5 particles with the Coulomb repulsion 1/r in a periodic 3D cell

5 identical classical particles lie in a periodic cell of volume 5, which is a 1 : 1 : √2 box. They and their images interact by v(r) = 1/r, in a uniform neutralizing background. Enclose e₀, the least value of the energy per particle e.

Bounds, including those on the frustration, are rounded outwards (lower ones down, upper ones up). Gaps come from the printed bounds.

The edges are 1.523, 1.523, 2.154, and the wave exp(2πik·x) with indices (n₁ n₂ n₃) has k² = q/4.642, where q = 2n₁² + 2n₂² + n₃². Take Ewald's split v = s + w with s = erfc(√π r)/r, and let a hat denote the Fourier transform. Then e = b + ½ Σ s(r) + ½ Σ m ŵ(k). The first sum is over a particle's partners and images, averaged over particles, and the second over k ≠ 0, with m = |Σ exp(2πik·x)|²/25. The constant is b = [−ŝ(0) − w(0)]/2 = −1.5. Both sums are nonnegative, and a particle's own images give 0.000176, so e₀ ≥ −1.4999.

A Bravais lattice fits if its reciprocal basis has integer indices with determinant ±5. The best found are:
basis | q | first three r (partners) | ½ Σ s | ½ Σ m ŵ | e, at most
(1 −1 0) (1 0 2) (1 1 −1) | 4, 6, 5 | 0.963 (4), 1.18 (4), 1.363 (4) | 0.039198 | 0.044223 | −1.41657
(1 0 1) (1 −1 −1) (1 1 −2) | 3, 5, 8 | 0.806 (2), 1.055 (2), 1.099 (2) | 0.0685 | 0.0807 | −1.3508
(1 0 0) (0 1 2) (0 2 −1) | 2, 6, 9 | 0.746 (2), 0.914 (2), 1.011 (2) | 0.1185 | 0.1982 | −1.183
(1 0 1) (0 1 1) (1 1 −3) | 3, 3, 13 | 0.609 (2), 1.219 (2), 1.328 (4) | 0.21200 | 0.15503 | −1.132
The best of 304 numerical descents is lower by 0.00016. Its fractional coordinates are about (0 0 0), (0.12 0.72 0.6), (0.4 0.6 0.2), (0.55 0.35 0.8), (0.75 0.15 0.4). A particle's nearest partners average 4 at 0.96–0.98, 0.8 at 1.09, 0.8 at 1.12–1.13, 0.8 at 1.18–1.19, 0.8 at 1.23–1.24 and 0.8 at 1.27, and its verified energy gives e₀ ≤ −1.41673.

Following Delsarte and Yudin, move a function g(x) = Σ g_k cos(2πk·x)/5 from the first sum to the second. Both stay nonnegative if g lies below s summed over images and g_k ≥ −ŵ(k), and the bound rises by [g₀ − g(0)]/2. Linear programs find g, and Taylor bounds on boxes prove the inequality. Gaps are relative to the 0.0833 between b and the upper bound. Unused waves have g_k = 0, so their ½ Σ m ŵ is dropped, which is listed for the best trial on the same scale. The relaxed (dual) optimum can give an unused wave an impossible m ≤ −0.002, and the first with k² < 5.5 is named.
q up to | waves | lower bound | gap | dropped | violated | seconds
1 | 2 | −1.4884 | 86% | 53% | m(1 0 0) = −0.60 | 0.2
3 | 14 | −1.4711 | 65% | 51% | m(1 1 0) = −0.0024 | 0.2
5 | 28 | −1.4467 | 36% | 11% | m(1 1 3) = −0.57 | 0.2
11 | 90 | −1.4376 | 25% | under 0.1% | m(1 1 3) = −0.55 | 0.1
17 | 144 | −1.4337 | 20% | under 0.1% | m(3 0 1) = −0.022 | 0.3
22 | 228 | −1.43364 | 20% | under 0.1% | – | 0.2
So −1.43364 ≤ e₀ ≤ −1.41673.

Some waves of the best certificate, with m averaged over those related by symmetry (uncertified; 0 means zero within the solvers' tolerance):
indices | number | q | k | ŵ | ŵ + g_k | m, relaxed | m, trial
(0 0 1) | 2 | 1 | 0.464 | 0.751 | 0.759 | 0 | 5×10⁻¹⁰
(1 0 0) | 4 | 2 | 0.656 | 0.191 | 0.179 | 0 | 8×10⁻⁵
(1 0 1) | 8 | 3 | 0.804 | 0.0646 | 0.0415 | 0 | 0.0085
(0 0 2) | 2 | 4 | 0.928 | 0.0246 | 0 | 0.21 | 5×10⁻⁶
(1 1 0) | 4 | 4 | 0.928 | 0.0246 | 0.0049 | 0 | 0.43
(1 1 1) | 8 | 5 | 1.038 | 0.0100 | 0 | 0.60 | 0.28
(1 0 2) | 8 | 6 | 1.137 | 0.00424 | 0 | 0.19 | 0.49
(1 1 2) | 8 | 8 | 1.313 | 0.000822 | 0 | 0.40 | 0.00065
(2 0 0) | 4 | 8 | 1.313 | 0.000822 | 0 | 0.81 | 0.065
Over all waves, and from unrounded values, the trial's ½ Σ (ŵ + g_k) m is 45% of the gap, with 25% from (1 1 0), and its pairs' s − g is the rest.

The infinite bcc crystal has e = −1.44423. This cell provably frustrates it, by between 0.010 and 0.028 per particle.